Quenched free energy of a disordered copolymer at an interface

A directed polymer runs through four layers, and at each step stays, with weight x, or moves to an adjacent one. The new monomer gains the weight u in the first two layers or v in the last two. Steps are independently of type A with u = 1 or B with u = 2, equally likely, and x = 2 and v = 2 throughout. Bound γ = lim ⟨ln Z⟩/N = −βf per step.

Bounds are rounded outwards (lower ones down, upper ones up), as are the least and greatest ratios below. Gaps come from the printed numbers.

The state is the layer. From the old state (row) to the new (column), the transfer matrices are A = [2 1 0 0; 1 2 2 0; 0 1 4 2; 0 0 2 4] and B = [4 2 0 0; 2 4 2 0; 0 2 4 2; 0 0 2 4].

By Jensen, averaging Z itself bounds γ from above: (1/2)A + (1/2)B = [6 3 0 0; 3 6 4 0; 0 3 8 4; 0 0 4 8]/2 has the characteristic polynomial 4λ⁴ − 56λ³ + 255λ² − 420λ + 180 and top eigenvalue 6.5734, so γ ≤ 1.8831. Multiplying each type's matrix by some c > 0 only adds ⟨ln c⟩ to γ, but can improve this annealed bound (Morita). Annealing shifts the types' frequencies to 0.466 and 0.534, and c = (8, 7) counters that. It gives [22 11 0 0; 11 22 15 0; 0 11 30 15; 0 0 15 30], with eigenvalue 49.0848, and subtracting (1/2) ln 8 + (1/2) ln 7 leaves γ ≤ 1.8809. Such weights on runs of 2, 3 and 4 steps give 1.880830, 1.880814 and 1.880807. From below, ln Z is convex in the entries' logarithms, so each entry may be replaced by its geometric mean: [2.8284 1.4142 0 0; 1.4142 2.8284 2 0; 0 1.4142 4 2; 0 0 2 4] has eigenvalue 6.5023, and γ ≥ 1.8721.

End the product of matrices with the column e = (1, 1, 4, 2), which doesn't change γ. A step M after the k steps W multiplies Z by a weighted mean of the ratios of WMe's components to We's, whatever came earlier. So the mean logarithms of the least and greatest ratio bound γ.
k = 0: Ae = (3, 11, 21, 16): 3 to 11; Be = (6, 14, 22, 16): 11/2 to 14. So (1/2) ln 3 + (1/2) ln(11/2) ≤ γ ≤ (1/2) ln 11 + (1/2) ln 14, or 1.401 ≤ γ ≤ 2.519.
k = 1: AAe = (17, 67, 127, 106): 17/3 to 53/8; ABe = (26, 78, 134, 108): 134/21 to 26/3; BAe = (34, 92, 138, 106): 17/3 to 53/8; BBe = (52, 112, 148, 108): 74/11 to 26/3. So (1/2) ln(17/3) + (1/4) ln(134/21) + (1/4) ln(74/11) ≤ γ ≤ (1/2) ln(53/8) + (1/2) ln(26/3), or 1.807 ≤ γ ≤ 2.026.
k = 2: AAAe = (101, 405, 787, 678): 101/17 to 339/53; AABe = (130, 450, 830, 700): 830/127 to 130/17; ABAe = (160, 494, 856, 700): 80/13 to 175/27; ABBe = (216, 572, 920, 728): 182/27 to 108/13; BAAe = (202, 556, 854, 678): 101/17 to 339/53; BABe = (260, 632, 908, 700): 454/69 to 130/17; BBAe = (320, 712, 948, 700): 80/13 to 175/27; BBBe = (432, 848, 1032, 728): 182/27 to 108/13. So 1.846 ≤ γ ≤ 1.970.
k = 3: AAAAe = (607, 2485, 4909, 4286): 607/101 to 6.322; AAABe = (710, 2690, 5170, 4460): 6.569 to 710/101; AABAe = (814, 2860, 5318, 4512): 407/65 to 6.446; AABBe = (1004, 3200, 5708, 4752): 6.788 to 502/65; ABAAe = (960, 3022, 5328, 4420): 6 to 221/35; ABABe = (1152, 3340, 5664, 4616): 6.594 to 36/5; ABBAe = (1352, 3640, 5904, 4696): 169/27 to 587/91; ABBBe = (1712, 4192, 6432, 4976): 622/91 to 214/27; BAAAe = (1214, 3396, 5314, 4286): 607/101 to 6.322; BAABe = (1420, 3720, 5620, 4460): 6.578 to 710/101; BABAe = (1628, 4008, 5812, 4512): 407/65 to 6.446; BABBe = (2008, 4560, 6280, 4752): 6.788 to 502/65; BBAAe = (1920, 4336, 5884, 4420): 6 to 221/35; BBABe = (2304, 4864, 6296, 4616): 6.594 to 36/5; BBBAe = (2704, 5384, 6616, 4696): 169/27 to 587/91; BBBBe = (3424, 6320, 7280, 4976): 622/91 to 214/27. The unrounded ratios give 1.857 ≤ γ ≤ 1.932.

Gaps are relative to the plain annealed bound's excess over the last row's midpoint, 0.0023.
k | sequences | γ ≥ | γ ≤ | gap | time
3 | 16 | 1.857 | 1.932 | 3261% | <0.01 s
4 | 32 | 1.864 | 1.912 | 2087% | <0.01 s
5 | 64 | 1.870 | 1.900 | 1304% | <0.01 s
6 | 128 | 1.873 | 1.893 | 870% | <0.01 s
7 | 256 | 1.876 | 1.889 | 565% | <0.01 s
8 | 512 | 1.8778 | 1.8857 | 343% | <0.01 s
10 | 2,048 | 1.8795 | 1.8829 | 148% | 0.02 s
12 | 8,192 | 1.8802 | 1.8817 | 65% | 0.06 s
14 | 32,768 | 1.88058 | 1.88116 | 25% | 0.2 s
16 | 131,072 | 1.88071 | 1.88096 | 11% | 0.9 s
18 | 524,288 | 1.88076 | 1.88087 | 4.8% | 3 s

The periodic chain AB = [10 8 2 0; 8 14 12 4; 2 12 22 16; 0 4 16 20] grows at 1.8754 per step, below γ. Long pure stretches, with eigenvalues 6.2635 and 5 + √5, give 1.9069, above γ.